The binding threshold of a well with an algebraic tail in five dimensions

(a) A particle in five dimensions has H = −∇² + V with V = gP and P = 1/(1 + r²)² − 2/(1 + r²)⁴ (ħ²/2m = 1). Enclose the coupling g* > 0 above which it has a negative level.
(b) Enclose the coupling g* > 0 above which it has a negative level with angular momentum ℓ = 2. The rest is as in (a).

Bounds are rounded outwards (lower ones down, upper ones up). Gaps and percentages come from the rounded numbers as printed.

(a) A lowest bound state would be nodeless, and so lie among radial states. Here ∇²ψ = ψ″ + 4ψ′/r, with weight r⁴. Put y = 1/(1 + r²) ∈ (0, 1], so that y′ = −2ry², r² = 1/y − 1 and P = y² − 2y⁴. For real W(r), integrating ‖ψ′ + Wψ‖² by parts gives H = A†A + U, with A = d/dr + W and U = V + div W − W², where div W = W′ + 4W/r. As A†A ≥ 0, H ≥ inf U, and a number lies under U if the difference can be written with no negative term. If U ≥ 0 at some g, nothing binds there or at any smaller g.

At g = 86, W = r(5y/2 + 15y²) has
  div W = 15y/2 + 20y² + 60y³ and W² = 25y/4 + 275y²/4 + 150y³ − 225y⁴
  U = 5y/4 + 149y²/4 − 90y³ + 53y⁴ = 53y²(y − 45/53)² + y(5/4 − 203y/212) ≥ 0
so g* ≥ 86.

Take ψ = φ = y⁸. Averaging over the normalized φ², ⟨yⁿ⁺¹⟩/⟨yⁿ⟩ = (2n + 27)/(2(n + 16)), so ⟨y⟩ = 27/32, ⟨y²⟩ = 783/1088 and ⟨y⁴⟩ = 89001/165376. Then
  kinetic = ⟨256y − 256y²⟩ = 216 − 3132/17 = 540/17
  potential/g = ⟨y² − 2y⁴⟩ = 783/1088 − 89001/82688 = −29493/82688
so it binds once g > (540/17)/(29493/82688) = 291840/3277, and g* ≤ 291840/3277 < 89.1.

So 86.0 ≤ g* ≤ 89.1, a gap of 3.5% of g* itself. Numerically (uncertified) g* ≈ 88.17. On the same scale the lower bound misses it by 2.5%, and the upper by 1.1%.

(b) Writing ψ = r²Yf(r), with Y a spherical harmonic, makes f a radial function in 9 dimensions, with ∇²f = f″ + 8f′/r and weight r⁸. For real W(r), integrating ‖f′ + Wf‖² by parts gives H = A†A + U, with A = d/dr + W and U = V + div W − W², where div W = W′ + 8W/r.

At g = 306, W = r(6y + 29y²) has
  div W = 42y + 157y² + 116y³ and W² = 36y + 312y² + 493y³ − 841y⁴
  U = 6y + 151y² − 377y³ + 229y⁴ = 229y²(y − 377/458)² + y(6 − 3813y/916) ≥ 0
so g* ≥ 306.

Take f = φ = y¹⁵. Averaging over the normalized φ², ⟨yⁿ⁺¹⟩/⟨yⁿ⟩ = (2n + 51)/(2(n + 30)), so ⟨y⟩ = 17/20, ⟨y²⟩ = 901/1240 and ⟨y⁴⟩ = 17119/31744. Then
  kinetic = ⟨900y − 900y²⟩ = 765 − 40545/62 = 6885/62
  potential/g = ⟨y² − 2y⁴⟩ = 901/1240 − 17119/15872 = −901/2560
so it binds once g > (6885/62)/(901/2560) = 518400/1643, and g* ≤ 518400/1643 < 315.6.

So 306.0 ≤ g* ≤ 315.6, a gap of 3.1% of g* itself. Numerically (uncertified) g* ≈ 314.42. On the same scale the lower bound misses it by 2.7%, and the upper by 0.38%.